Testing eight moments of two boson modes

The a are boson annihilation operators. Does any state have these means?
  (a) ⟨a₁⟩ = −0.7, ⟨a₁²⟩ = 0, ⟨a₂²⟩ = −0.2, ⟨a₁a₂²⟩ = 0.3, ⟨a₁†a₁⟩ = 0.6, ⟨a₂†a₂⟩ = 1, ⟨a₂†²a₁⟩ = −0.6, ⟨a₂†²a₂²⟩ = 0.7
  (b) ⟨a₁⟩ = 0.5, ⟨a₁²⟩ = −0.2, ⟨a₂²⟩ = −0.6, ⟨a₁a₂²⟩ = 0.3, ⟨a₁†a₁⟩ = 0.45, ⟨a₂†a₂⟩ = 0.75, ⟨a₂†²a₁⟩ = 0.2, ⟨a₂†²a₂²⟩ = 1.2
  (c) ⟨a₁⟩ = 0.3, ⟨a₁²⟩ = −0.6, ⟨a₂²⟩ = −1, ⟨a₁a₂²⟩ = 0.4, ⟨a₁†a₁⟩ = 0.5, ⟨a₂†a₂⟩ = 0.4, ⟨a₂†²a₁⟩ = 0.1, ⟨a₂†²a₂²⟩ = 0.2
  (d) ⟨a₁⟩ = 0.4, ⟨a₁²⟩ = 0.2, ⟨a₂²⟩ = −0.1, ⟨a₁a₂²⟩ = 1.1, ⟨a₁†a₁⟩ = 0.4, ⟨a₂†a₂⟩ = 0.6, ⟨a₂†²a₁⟩ = 0.5, ⟨a₂†²a₂²⟩ = 0.1

(a) For A = x₁ + x₂·a₁† + x₃·a₁ + x₄·a₂†² with real x, every state has ⟨A†A⟩ = xᵀMx ≥ 0. Here Mᵢⱼ is the real part of ⟨Oᵢ†Oⱼ⟩, for the operators O in A. The given means are real, so the adjoint of each operator has the same mean:
  M₁₁ = 1; M₁₂ = ⟨a₁⟩; M₁₃ = ⟨a₁⟩; M₁₄ = ⟨a₂²⟩
  M₂₂ = 1 + ⟨a₁†a₁⟩; M₂₃ = ⟨a₁²⟩; M₂₄ = ⟨a₂†²a₁⟩
  M₃₃ = ⟨a₁†a₁⟩; M₃₄ = ⟨a₁a₂²⟩
  M₄₄ = 2 + 4⟨a₂†a₂⟩ + ⟨a₂†²a₂²⟩
With the given numbers, M = [[1, −0.7, −0.7, −0.2], [−0.7, 1.6, 0, −0.6], [−0.7, 0, 0.6, 0.3], [−0.2, −0.6, 0.3, 6.7]]. No principal 2 × 2 minor is negative. Completing squares,
  10xᵀMx = (1/6)(−7x₁ + 6x₃ + 3x₄)² + (1/66)(11x₁ − 42x₂ + 9x₄)² + (1/7777)(−3x₂ + 707x₄)² − (7585/707)x₂².

The squared forms are independent, so a negative coefficient makes xᵀMx negative for some x, and no state has these means. For example, A = 2 + 2a₁ + a₁† demands 5 + 12⟨a₁⟩ + 4⟨a₁²⟩ + 5⟨a₁†a₁⟩ ≥ 0, but 5 + 12·(−0.7) + 5·0.6 = −0.4.

(b) With the given numbers, M = [[1, 0.5, 0.5, −0.6], [0.5, 1.45, −0.2, 0.2], [0.5, −0.2, 0.45, 0.3], [−0.6, 0.2, 0.3, 6.2]]. Completing squares,
  20xᵀMx = (1/9)(10x₁ − 4x₂ + 9x₃ + 6x₄)² + (1/180)(40x₁ + 65x₂ − 84x₄)² + (1/60)(15x₂ + 148x₄)² − (4264/15)x₄².

No state has these means: A = 4 − 5a₁ − 2a₁† + a₂†² demands 22 − 56⟨a₁⟩ + 20⟨a₁²⟩ + 29⟨a₁†a₁⟩ + 8⟨a₂²⟩ + 4⟨a₂†a₂⟩ − 10⟨a₁a₂²⟩ − 4⟨a₂†²a₁⟩ + ⟨a₂†²a₂²⟩ ≥ 0, but 22 − 56·0.5 + 20·(−0.2) + 29·0.45 + 8·(−0.6) + 4·0.75 − 10·0.3 − 4·0.2 + 1.2 = −1.35.

(c) With the given numbers, M = [[1, 0.3, 0.3, −1], [0.3, 1.5, −0.6, 0.1], [0.3, −0.6, 0.5, 0.4], [−1, 0.1, 0.4, 3.8]]. Completing squares,
  10xᵀMx = (1/5)(3x₁ − 6x₂ + 5x₃ + 4x₄)² + (1/195)(33x₁ + 39x₂ + 29x₄)² + (1/442)(34x₁ − 225x₄)² − (8573/102)x₄².

No state has these means: A = 2 − 2a₁ − a₁† + a₂†² demands 7 − 12⟨a₁⟩ + 4⟨a₁²⟩ + 5⟨a₁†a₁⟩ + 4⟨a₂²⟩ + 4⟨a₂†a₂⟩ − 4⟨a₁a₂²⟩ − 2⟨a₂†²a₁⟩ + ⟨a₂†²a₂²⟩ ≥ 0, but 7 − 12·0.3 + 4·(−0.6) + 5·0.5 + 4·(−1) + 4·0.4 − 4·0.4 − 2·0.1 + 0.2 = −0.5.

(d) With the given numbers, M = [[1, 0.4, 0.4, −0.1], [0.4, 1.4, 0.2, 0.5], [0.4, 0.2, 0.4, 1.1], [−0.1, 0.5, 1.1, 4.5]]. Completing squares,
  10xᵀMx = (1/4)(4x₁ + 2x₂ + 4x₃ + 11x₄)² + (2/3)(3x₁ + x₂ − 6x₄)² + (1/444)(74x₂ + 21x₄)² − (379/37)x₄².

No state has these means: A = 1 − 3a₁ + a₂†² demands 3 − 6⟨a₁⟩ + 9⟨a₁†a₁⟩ + 2⟨a₂²⟩ + 4⟨a₂†a₂⟩ − 6⟨a₁a₂²⟩ + ⟨a₂†²a₂²⟩ ≥ 0, but 3 − 6·0.4 + 9·0.4 + 2·(−0.1) + 4·0.6 − 6·1.1 + 0.1 = −0.1.